Testing a 2-RDM bound against second-order perturbation theory: one C–H σ bond and one C–N π bond of the cation [CH2+]N=O with the three bonds at C in one plane

The cation CH₂NO⁺ (SMILES [CH2+]N=O), with the three bonds at C in one plane. Bond lengths in Å: C–N 1.21; C–H5 1.09. We keep 4 electrons in 4 localized RHF/cc-pVDZ orbitals, and freeze the other 18. Filled in the mean field: 1 = σ(C–H5), 2 = π(C–N). Empty: 3 = π*(C–N), 4 = σ*(C–H5).

H = Σ h_pq E_pq + ½ Σ (pq|rs)(E_pq E_rs − δ_qr E_ps), where E_pq = a_p†a_q + b_p†b_q, and a and b annihilate up and down electrons. Our bounds are for this finite model, defined by these rounded integrals, with h_pq = h_qp, (pq|rs) = (qp|rs) = (rs|pq) and all others zero. All energies are in millihartree.
h11 = −2472, h22 = −2216, h33 = −1788, h44 = −1523, h14 = −160, h23 = −78
(11|11) = 696, (11|22) = 384, (11|33) = 429, (11|44) = 633, (22|22) = 569, (22|33) = 515, (22|44) = 354, (33|33) = 520, (33|44) = 397, (44|44) = 643
(12|12) = 14, (13|13) = 30, (14|14) = 148, (23|23) = 144, (24|24) = 8, (34|34) = 18
(11|14) = 18, (11|23) = 87, (22|14) = 76, (22|23) = −77, (33|14) = 90, (33|23) = −15, (44|14) = −30, (44|23) = 82
(12|13) = 19, (12|24) = 9, (12|34) = 13, (13|24) = 13, (13|34) = 20, (14|23) = 28, (24|34) = 12

To see why a bound on the energy E of the lowest singlet is loose, we weaken the correlation. Let F = Σ ε_p n_p, where ε is the diagonal of the Fock matrix, and replace H by F + λ(H − F). Does the bound get the energy right to second order in λ, and which conditions make it do so? The variational 2-RDM (two-electron reduced density matrix) lower bound, or bootstrap, is a semidefinite program. Its unknowns are the one- and two-body moments (expectation values), and it minimizes ⟨H⟩ under conditions that the true state meets. The moments that it finds, the minimizer, need not be those of any state. They can be taken real, and averaged over spin rotations and the changes of orbitals' signs that leave H unchanged. We start with the sum rules ⟨N⟩ = 4, ⟨E_pq N⟩ = 4⟨E_pq⟩ and ⟨S²⟩ = 0, and with ⟨O†O⟩ ≥ 0 for every O that removes two electrons (the P condition), adds two (Q) or moves one (G). At each step we try further conditions, shortlist them by their results, and from that list keep the cheapest that gains at least three quarters as much as the best, as λ → 0 when we aim at weak coupling and otherwise at λ = 1.

For orbital 1, say, α1 = a1†a1, β1 = b1†b1, α1′ = 1 − α1, n1 = E11, m1 = 2 − n1, S1 is its spin, and s1 and d1 project on single and double occupation. A configuration lists the number of electrons in each orbital. The upper bound comes from a trial state, here the lowest singlet eigenvector, at −6638.995. Its main configurations, with their weights rounded down, are 2200 96.9%, 2020 2.1%, 0202 0.69%, 1111 0.11%, 2110 0.04%, 0220 0.03%. Numbers are computed in floating point unless they are called proved. Proved bounds are rounded outwards. Unproved energies and gains can be off by 1 in their last digit, as we round them so that they add up. Working uses the printed numbers, an expectation value given without working uses the unrounded moments, and a 0 may be a small number rounded.

The ε_p = h_pp + Σ_i [2(pp|ii) − (pi|pi)], summed over filled i, are −1022, −893, −74 and 295. The mean-field determinant has ⟨H⟩ = −6603.
Second-order perturbation theory lowers the energy by λ² times the sum over excitations of a squared matrix element divided by the rise in F. That is 144²/1638 ≈ 12.66 for 22→33, 148²/2634 ≈ 8.32 for 11→44, 4(13² − 13·28 + 28²)/2136 ≈ 1.10 for 12→34, 30²/1896 ≈ 0.47 for 11→33 and 0.03 for the rest, which add up to 22.58.

At λ = 1, ½ and ¼, the lowest singlet's energy less the determinant's, divided by λ², is −35.995, −27.720 and −24.882. The gaps that P, Q and G leave, divided by λ², are 1.453, 0.916 and 0.754. Their limit as λ → 0 comes from another semidefinite program, for the first- and second-order changes in the moments, and is 0.645. It isn't zero, so P, Q and G get even the second-order energy wrong.

Step 1. We aim at weak coupling, and look at λ = ¼, with the lowest eigenvector there as the trial state. We show a few of the moments, rounded, in units of 10⁻⁶. We mostly pick ones that differ a lot from the trial state's, or that a test below depends on.
moment | meaning | trial state | minimizer
d3 | π*(C–N) doubly occupied | 617 | 634
m1m2 | holes in σ(C–H5) times holes in π(C–N) | 37 | 174
m1n3 | holes in σ(C–H5) times electrons in π*(C–N) | 105 | 193
m2n3 | holes in π(C–N) times electrons in π*(C–N) | 2435 | 2533
n3n4 | electrons in π*(C–N) times electrons in σ*(C–H5) | 37 | 174
S1·S3 | spin correlation of σ(C–H5) and π*(C–N) | 9 | 12
E41² | a pair from σ(C–H5) to σ*(C–H5) | −30650 | −31817
Against the trial state, the minimizer changes the terms of H that move no electrons by +0.048. Among the others, it saves most on moving a pair from σ(C–H5) to σ*(C–H5) (−0.043), then a pair from π(C–N) to π*(C–N) (−0.028), then two electrons from σ(C–H5) and π(C–N) to π*(C–N) and σ*(C–H5) (−0.027).
With K = n3 + n4 electrons excited, ⟨K(K − 1)⟩/⟨K⟩ would be 1 for double excitations alone. It is 1.00 in the trial state and 1.16 in the minimizer, whose excitations come in larger bunches.

To leading order, a double excitation's probability is the square of its amplitude, the moment that moves two electrons from given filled to given empty spin orbitals. So the sum of those squares, divided by half the number of excited electrons, should be at most 1 to that order. It is 0.999 in the trial state and 1.033 in the minimizer, which gets more amplitude than it pays for in excited electrons.

To find the numbered tests, we scan thousands of simple inequalities at the minimizer, and pick a few that it breaks, favouring short ones with a large estimated gain.

(1) W = S2·S3 − S1·S3 vanishes unless π*(C–N) has an unpaired electron. If only orbital 2 has one too, W ≥ −¾, and if only 1 has, W ≥ −¼. If both have, W is 0 in the quartet and ±½√3 in the doublets. So, rounding down, W ≥ −⅞ s3.
⟨⅞ s3 + S2·S3 − S1·S3⟩ = ⅞(16) + (−13) − 12 = −11, which is impossible. The trial state gives 5.3. Mixing in 11/16.3 ≈ 67% of the trial state would repair it, so alone it can close at most that much of the gap.

Erdahl's T1 condition is ⟨O†O + OO†⟩ ≥ 0 for any sum O of products of three annihilators. The three-body terms cancel.
(2) This tests the amplitude for moving two electrons from σ(C–H5) and π*(C–N) to π(C–N) and σ*(C–H5) with the T1 operators u = b1a2a3, v = a1b1a4 and w = a2b2a4, writing (u,v) for ⟨u†v + vu†⟩.
(u,u) = ⟨β1α2α3 + β1′α2′α3′⟩ = ⟨α3 + β1′α2′ − β1′α3 − α2′α3⟩ = 642 + 47 − 52 − 638 = −1, which is already impossible
(v,v) = ⟨α1β1α4 + α1′β1′α4′⟩ = ⟨α4 + α1′β1′ − α1′α4 − β1′α4⟩ = 272 + 268 − 272 − 263 = 5
(w,w) = ⟨α2β2α4 + α2′β2′α4′⟩ = ⟨α4 + α2′β2′ − α2′α4 − β2′α4⟩ = 272 + 619 − 40 − 38 = 813
(u,v) = ⟨−a1†a4†a3a2⟩ = 0
(u,w) = ⟨−a4†b2†b1a3⟩ = 128
(v,w) = ⟨a2†b2†b1a1⟩ = 108
For O = 6u + 3v − w, (O,O) = 36(−1) + 9(5) + 813 + 36(0) − 12(128) − 6(108) = −1362, which is impossible. The trial state gives 5.8.

T2 is like T1, but for products of a creator followed by two annihilators. T2′ extends T2 by letting each of its two squares add its own single annihilators, on any of the same orbitals, to O. Braces limit O to some orbitals. Three sets in braces give the orbitals for each of O's three factors. Doublet or quartet limits O to that spin. We can ask that a few orbitals have a positive reduced density matrix, with only the electron numbers and spins that the other orbitals can complete. Its higher moments are new unknowns, shared with any other condition on those orbitals.
A condition's cost is its number of Lagrange multipliers: one for an equation or inequality, and r(r + 1)/2 for each spin block with r rows, which makes 424 for P, Q and G.
Several candidates are chosen in advance, with each factor on all the filled or all the empty orbitals. They include two blocks of T2′ that we already expect, together, to get the second order right. To search for good orbitals for another condition, we estimate the gains of many choices at the λ that we look at, solve with up to three of the most promising, and list the best at that λ. Other candidates may just take the orbitals of a numbered test. In all we solve with 18 conditions, and list 12.
condition | cost | gap/λ² at 1 | at ½ | at ¼ | as λ → 0
(1) alone | 1 | 1.453 | 0.900 | 0.709 | 0.589
T1 on {1,2,3} | 37 | 0.953 | 0.586 | 0.481 | 0.406
T1 on {1,2}{1,2}{3,4} | 39 | 0.324 | 0.048 | 0.008 | 0.008
T2 on {3,4}†{1,2}{1,2} | 39 | 1.453 | 0.916 | 0.754 | 0.645
T1 on {1,2}{3,4}{3,4} | 39 | 0.637 | 0.259 | 0.135 | 0.067
T2′ on {1,3}†{1}{1,3} | 58 | 1.453 | 0.908 | 0.734 | 0.614
density matrix of {1,3,4} | 78 | 0.399 | 0.060 | 0.011 | 0.002
T2′ on {1,2}†{3,4}{3,4} | 139 | 0.577 | 0.184 | 0.093 | 0.043
T2′ on {3,4}†{1,2}{1,2} | 139 | 0.573 | 0.220 | 0.120 | 0.052
T2 on {1,2}†{1,2}{3,4} | 172 | 0.324 | 0.048 | 0.008 | 0.008
doublet T1 | 210 | 0.019 | 0.003 | 0.001 | 0.000
T2′ on {1,2}†{3,4}{3,4} plus T2′ on {3,4}†{1,2}{1,2} | 278 | 0.506 | 0.154 | 0.060 | 0.000
The cheapest that gets the second order right, to these digits, is doublet T1. We keep T1 on {1,2}{1,2}{3,4}.

Step 2. We aim at full strength, and look at λ = 1. The unit is now 10⁻⁵.
moment | meaning | trial state | minimizer
m1m2 | holes in σ(C–H5) times holes in π(C–N) | 184 | 276
m1n3 | holes in σ(C–H5) times electrons in π*(C–N) | 305 | 404
m1n4 | holes in σ(C–H5) times electrons in σ*(C–H5) | 2957 | 3066
E31² | a pair from σ(C–H5) to π*(C–N) | −3429 | −4203
E31E42 | electrons from σ(C–H5) to π*(C–N) and from π(C–N) to σ*(C–H5) | −2321 | −3170
Against the trial state, the minimizer changes the terms of H that move no electrons by +0.60. Among the others, it saves most on moving two electrons from σ(C–H5) and π(C–N) to π*(C–N) and σ*(C–H5) (−0.52), then a pair from σ(C–H5) to π*(C–N) (−0.23).

(3) This tests the amplitude for moving two electrons from σ(C–H5) and π*(C–N) to π(C–N) and σ*(C–H5) with the T1 operators u = a1a3b4, v = a2a3b3 and w = a2a4b4.
(u,u) = ⟨α1α3β4 + α1′α3′β4′⟩ = ⟨α1′ − α1′α3 − α1′β4 + α3β4⟩ = 835 − 98 − 761 + 100 = 76
(v,v) = ⟨α2α3β3 + α2′α3′β3′⟩ = ⟨α2′ − α2′α3 − α2′β3 + α3β3⟩ = 2259 − 2237 − 2206 + 2210 = 26
(w,w) = ⟨α2α4β4 + α2′α4′β4′⟩ = ⟨α2′ − α2′α4 − α2′β4 + α4β4⟩ = 2259 − 57 − 64 + 725 = 2863
(u,v) = ⟨a1†b4†b3a2⟩ = −43
(u,w) = ⟨a2†a4†a3a1⟩ = −473
(v,w) = ⟨a4†b4†b3a3⟩ = 75
For O = 8u + 5v + w, (O,O) = 64(76) + 25(26) + 2863 + 80(−43) + 16(−473) + 10(75) = −1881, which is impossible. The trial state gives 488.

We solve with 10 conditions, and list 6.
condition | cost | gap/λ² at 1 | at ½ | at ¼ | as λ → 0
quartet T1 | 10 | 0.324 | 0.048 | 0.008 | 0.008
(3) for every choice of orbitals | 24 | 0.274 | 0.045 | 0.008 | 0.007
T1 on {1,3,4} | 37 | 0.181 | 0.031 | 0.007 | 0.007
T1 on {1,2}{3,4}{3,4} | 39 | 0.246 | 0.044 | 0.008 | 0.001
doublet T2 on {1,4}†{1,4}{2,3} | 136 | 0.150 | 0.028 | 0.004 | 0.006
T2′ on {3,4}†{1,2}{1,2} | 139 | 0.279 | 0.044 | 0.007 | 0.000
The cheapest that gets the second order right, to these digits, is T2′ on {3,4}†{1,2}{1,2}. We keep T1 on {1,3,4}.

Step 3. We aim at full strength, and look at λ = 1.
moment | meaning | trial state | minimizer
m2 | holes in π(C–N) | 4484 | 4540
n3 | electrons in π*(C–N) | 4543 | 4614
E12E43 | electrons from π(C–N) to σ(C–H5) and from π*(C–N) to σ*(C–H5) | −130 | −175
E21E43 | electrons from σ(C–H5) to π(C–N) and from π*(C–N) to σ*(C–H5) | −1496 | −1654
E41E32 | electrons from σ(C–H5) to σ*(C–H5) and from π(C–N) to π*(C–N) | −4250 | −4616
Against the trial state, the minimizer changes the terms of H that move no electrons by +0.403. Among the others, it saves most on moving two electrons from σ(C–H5) and π(C–N) to π*(C–N) and σ*(C–H5) (−0.290), then a pair from π(C–N) to π*(C–N) (−0.139), then an electron from π(C–N) to π*(C–N) (−0.126).

(4) This tests the amplitude for moving two electrons from σ(C–H5) and π*(C–N) to π(C–N) and σ*(C–H5) with the T2 operators u = b4†a1a4, v = b4†a2a3 and w = b3†a2a4.
(u,u) = ⟨α1α4β4′ + α1′α4′β4⟩ = ⟨α4 − α1′α4 + α1′β4 − α4β4⟩ = 773 − 749 + 732 − 707 = 49
(v,v) = ⟨α2α3β4′ + α2′α3′β4⟩ = ⟨α3 − α2′α3 + α2′β4 − α3β4⟩ = 2307 − 2246 + 54 − 79 = 36
(w,w) = ⟨α2β3′α4 + α2′β3α4′⟩ = ⟨α4 + α2′β3 − α2′α4 − β3α4⟩ = 773 + 2208 − 45 − 79 = 2857
(u,v) = ⟨a1†a4†a3a2⟩ = −38
(u,w) = ⟨−a2†b4†b3a1⟩ = 380
(v,w) = ⟨−a4†b4†b3a3⟩ = −195
For O = 10u + 4v − w, (O,O) = 100(49) + 16(36) + 2857 + 80(−38) − 20(380) − 8(−195) = −747, which is impossible. The trial state gives 11.

We solve with 7 conditions, and list 5.
condition | cost | gap/λ² at 1 | at ½ | at ¼ | as λ → 0
(4) with any coefficients | 6 | 0.156 | 0.030 | 0.007 | 0.005
T1 on {1,2}{3,4}{3,4} | 39 | 0.155 | 0.030 | 0.007 | 0.001
T2 on {1,2} | 39 | 0.181 | 0.031 | 0.007 | 0.007
T2′ on {1,2}†{3,4}{3,4} | 139 | 0.181 | 0.030 | 0.007 | 0.001
all of T1 | 220 | 0.019 | 0.003 | 0.001 | 0.000
The cheapest that gets the second order right, to these digits, is all of T1. We keep all of T1.

At λ = 1 the gap is now 0.019, and the error in the second-order energy has gone from 0.645 to 0.000. Leaving out each addition in turn would lose 0.000, 0.000 and 0.162 at λ = 1. For comparison, P, Q and G would leave 0.000 with all of T2′ at a cost of 2928.

For the conditions that we kept, the Lagrange multipliers write H as a constant plus terms with nonnegative expectation values (a sum-of-squares certificate, too long to print). Rounding them and the trial state, checking in exact arithmetic and rounding the result outwards proves −6639.015 ≤ E ≤ −6638.995.
Evaluating the certificate in the trial state shows where the remaining gap is, rounded so as to add up: 0.012 in Q and 0.007 in G. The other conditions have under 0.001 each.